Casimir bounds for V₈ as an 8-site fragment of the face-centred cubic lattice

All 8 sites are V⁴⁺ (s = 1/2). H = Σ J Sᵢ·Sⱼ over 14 bonds (model values, cm⁻¹):
J = 60 on 1–2, 1–3, 1–4, 1–5, 2–5, 3–4, 3–6, 3–7, 4–5, 4–7, 5–7, 5–8, 6–7, 7–8
Bound E₀, the lowest of its 256 energies, by splitting H into solvable pieces.

Bounds are rounded outwards (lower ones down, upper ones up). Gaps, the slack and its shares come from the printed numbers.

If H is a sum of pieces, E₀ is at least the sum of their lowest eigenvalues. S(A) sums the spins on the sites A, so S(A)² = Σ s(s+1) + 2Σ Sᵢ·Sⱼ. Two such spins of sizes a and b, coupled to c (written a ⊗ b → c), have S(A)·S(B) = [c(c+1) − a(a+1) − b(b+1)]/2. Images are under (1 3)(2 6)(5 7).

Minimizing each bond, E₀ ≥ −14×60×(1/2)×(1/2 + 1) = −630. That would need S₅·S(1,2,4,7,8) = −5×0.75 = −3.75, below its minimum −1.75.

A star is a site with some of its neighbours. A linear program shares the couplings among stars:
  30 S₅·S(1,2,4,7,8) ≥ −30×(1/2)×(5/2 + 1) = −52.5; likewise S₇·S(3,4,5,6,8)
  30 S₁·S(2,3,4) ≥ −30×(1/2)×(3/2 + 1) = −37.5; likewise S₃·S(1,4,6)
  30 S₁·S(2,4,5) ≥ −30×(1/2)×(3/2 + 1) = −37.5; likewise S₃·S(4,6,7)
  30 S₅·S(2,4,8) ≥ −30×(1/2)×(3/2 + 1) = −37.5; likewise S₇·S(4,6,8)
Pairs in several pieces get their full J: 2×30 = 60 on 1–2, 1–3, 1–4, 1–5, 2–5, 4–5, 5–7, 5–8 (and pairs equivalent by symmetry). So E₀ ≥ −2×52.5 − 2×37.5 − 2×37.5 − 2×37.5 = −330. No weights do better: ⟨Sᵢ·Sⱼ⟩ = −0.5 on 1–2, 1–4, 2–5, 3–4, 3–6, 5–8, 6–7, 7–8; −0.25 on 1–3, 1–5, 3–7, 4–5, 4–7, 5–7 obeys all such inequalities at this energy. But it makes S(1,2,5)² = 2.25 + 2×(−2×0.5 − 0.25) = −0.25, below its minimum 0.75.

Adding triangles:
  30 S(1,2,5)² ≥ 30×(1/2)×(3/2) = 22.5; likewise S(3,6,7)²
  30 S(1,3,4)² ≥ 30×(1/2)×(3/2) = 22.5
  60 S₄·S(5,7) ≥ −60×(1/2)×(1 + 1) = −60
  30 S(5,7,8)² ≥ 30×(1/2)×(3/2) = 22.5
Subtract the squares' s(s+1) terms, 360×0.75 = 270. So E₀ ≥ 2×22.5 + 22.5 − 60 + 22.5 − 270 = −240. Bicliques such as S(1,7)·S(3,4,5) gain nothing.

Any state's mean energy bounds E₀ from above. A collinear state with 3, 5, 7 down frustrates 1–2, 1–4, 3–7, 5–7 and gives −10×15 + 4×15 = −90. In a coupled state Sᵢ acts as gᵢS(A) (projection theorem), with g = 1 at first. Joining A to B adds the energy K times the product S(A)·S(B), where K = Σ J gᵢgⱼ over the bonds between them:
  Align S(1,5) to 1: g = 1/2, inner bonds 60×0.25 = 15.
  Align S(4,8) to 1: g = 1/2.
  S₃ with S₆, 1/2 ⊗ 1/2 → 0: product (0 − 0.75 − 0.75)/2 = −0.75, K = 60, energy −45.
  S(1,5) with S₂, 1 ⊗ 1/2 → 1/2: product (0.75 − 2 − 0.75)/2 = −1, K = 2×60×(1/2) = 60, energy −60; g scales by (2 − 1)/0.75 = 4/3 and −1/3.
  S(1,2,5) with S₇, 1/2 ⊗ 1/2 → 1: product (2 − 0.75 − 0.75)/2 = 0.25, K = 60×(2/3) = 40, energy 10; g scales by 1/2 and 1/2.
  S(1,2,5,7) with S(4,8), 1 ⊗ 1 → 0: product (0 − 2 − 2)/2 = −2, K = 3×60×(1/3)×(1/2) + 2×60×(1/2)×(1/2) = 60, energy −120.
So E₀ ≤ 15 − 45 − 60 + 10 − 120 = −200, with S = 0.

method | certified E₀ | relative gap to −213.76
14 bonds | ≥ −630.00 | 195%
+ 88 stars | ≥ −330.00 | 54%
+ 7 triangles | ≥ −240.00 | 12%
+ 10 bicliques | ≥ −240.00 | 12%
+ mixtures of S(A)², S(B)², S(A)·S(B) (0.1 s) | ≥ −222.01 | 3.9%
SDP, ⟨O†O⟩ ≥ 0 for O linear in the spins (16 moments, <0.1 s) | ≥ −330.48 | 55%
SDP, O quadratic (127 moments, <0.1 s) | ≥ −214.95 | 0.56%
collinear | ≤ −90.00 | 58%
coupled | ≤ −200.00 | 6.4%
diagonalization (blocks ≤ 28, <0.1 s) | −213.77 to −213.76 | 0

Uncertified ⟨Sᵢ·Sⱼ⟩, averaged over images, in the ground state (coupled state in brackets): −0.646 (−0.625) on 1–2, −0.141 (0.000) on 1–3, −0.197 (−0.167) on 1–4, 0.128 (0.125) on 1–5, −0.202 (−0.250) on 2–5, −0.420 (−0.417) on 4–5, 0.227 (0.167) on 5–7, −0.487 (−0.417) on 5–8. The last split's slack, −213.76 + 240 = 26.24, divides among its pieces by how far their means in that state (from unrounded correlations) exceed their minima:
piece | mean | minimum | share with images
30 S(1,3,4)² | 35.4 | 22.5 | 49%
60 S₄·S(5,7) | −50.4 | −60 | 37%
30 S(1,2,5)² | 24.25 | 22.5 | 13%
30 S(5,7,8)² | 22.73 | 22.5 | 1%

Diagonalization finds S = 0 for the ground state. It puts other total spins, led by 1, above −194.21, so at least 19.55 cm⁻¹ higher.